Model of an ion on its second red and first blue sidebands: bounds on ⟨a†a⟩

A doublet (σz = ±1, σ₊ = σ₋† = |↑⟩⟨↓|) couples to an untruncated oscillator a. In units of a's quantum,
H = a†a + 0.1σz + 0.25(a²σ₊ + a†²σ₋) + 0.2(a†σ₊ + aσ₋).
Enclose ⟨a†a⟩ in the lowest of the states that H connects to |0,↓⟩ (no quanta).

Bounds are rounded outwards (lower ones down, upper ones up), and pivots are rounded down. Widths come from the printed numbers.

a²σ₊ annihilates |0,↓⟩, and a†σ₊ and a†²σ₋ alternately generate |0,↓⟩, |1,↑⟩, |3,↓⟩, |4,↑⟩, |6,↓⟩, …. In this chain d(n) = ⟨n|H|n⟩ and β(n) = ⟨n−1|H|n⟩², counting sites from 0.
|3j,↓⟩: d(2j) = 3j − 0.1, β(2j) = 0.0625(3j)(3j−1).
|3j+1,↑⟩: d(2j+1) = (3j+1) + 0.1 = 3j + 1.1, β(2j+1) = 0.04(3j+1).
Thus d = −0.1, 1.1, 2.9, 4.1, 5.9, 7.1, 8.9, 10.1, … and β = 0, 0.04, 0.375, 0.16, 1.875, 0.28, 4.5, 0.4, ….

The lowest state is a trial state for H + εa†a, whose lowest level therefore obeys E(ε) ≤ E(0) + ε⟨a†a⟩. So E(0) is needed from above, and E(±ε) from below. The state ψ = (50, −9, 2) has Σψ² = 2585 and Σdψ² = −250 + 89.1 + 11.6 = −149.3, and the links subtract 2(450√0.04 + 18√0.375) ≥ 202.04, so ⟨H⟩ ≤ (−149.3 − 202.04)/2585 ≤ −0.1359. Its own value of a†a, (81 + 12)/2585 ≈ 0.0360, is no bound.

For ε = 0.05, d(2j) = 3.15j − 0.1 and d(2j+1) = 3.15j + 1.15. For any weight q > 0, a link can lower the energy by at most qψ(n)² + (β/q)ψ(n−1)², by a completed square. So H ≥ diag R, with R(n) = d(n) − q(n) − β(n+1)/q(n+1) and q(0) = 0. The weights q(2j) = 0.625(3j) and q(2j+1) = 0.625(3j+1) give
R(2j) = 3.15j − 0.1 − 0.625(3j) − 0.064 = 1.275j − 0.164,
R(2j+1) = 3.15j + 1.15 − 0.625(3j+1) − 0.1(3j+2) = 0.975j + 0.325.
Beyond site 3, R(n) ≥ R(5) = 2.275 ≥ x = −0.1345, so there the pivots of H − x, eliminated inwards by p(n) = d(n) − x − β(n+1)/p(n+1), are at least q(n). From q(4) = 3.75, rounding down:
p(3): 4.4345 − 1.875/3.75 → 3.9345
p(2): 3.1845 − 0.16/3.9345 → 3.1438
p(1): 1.2845 − 0.375/3.1438 → 1.1652
p(0): 0.0345 − 0.04/1.1652 → 0.0001
All are positive, so E(0.05) ≥ −0.1345.

For ε = −0.05, d(2j) = 2.85j − 0.1 and d(2j+1) = 2.85j + 1.05. The same q gives R(2j) = 0.975j − 0.164 and R(2j+1) = 0.675j + 0.225. Beyond site 3, R(n) ≥ R(5) = 1.575 ≥ x = −0.138, and from q(4) = 3.75:
p(3): 4.038 − 1.875/3.75 → 3.538
p(2): 2.888 − 0.16/3.538 → 2.8427
p(1): 1.188 − 0.375/2.8427 → 1.056
p(0): 0.038 − 0.04/1.056 → 0.0001
So E(−0.05) ≥ −0.138.

Hence ⟨a†a⟩ ≥ (−0.1345 + 0.1359)/0.05 = 0.028 and ⟨a†a⟩ ≤ (−0.1359 + 0.138)/0.05 = 0.042. With more digits in the energies, and ⟨a†a⟩ ≈ 0.0353 as the scale:
last site kept | ε | lower | upper | width/⟨a†a⟩
1 | ±0.1 | −0.03 | 0.10 | 3.7
1 | ±0.01 | −0.58 | 0.65 | 35
1 | ±0.001 | −6.1 | 6.1 | 346
3 | ±0.1 | 0.0319 | 0.0397 | 0.22
3 | ±0.01 | 0.0343 | 0.0365 | 0.062
3 | ±0.001 | 0.028 | 0.043 | 0.42
6 | ±0.1 | 0.0319 | 0.0396 | 0.22
6 | ±0.01 | 0.03497 | 0.03573 | 0.022
6 | ±0.001 | 0.035311 | 0.035387 | 0.0022

The curvature −E″(0) ≈ 0.075 adds about 0.075|ε| to the width at small ε, while errors in the energies are divided by |ε|. From the row with last site 6 and ε = ±0.001, 0.035311 ≤ ⟨a†a⟩ ≤ 0.035387.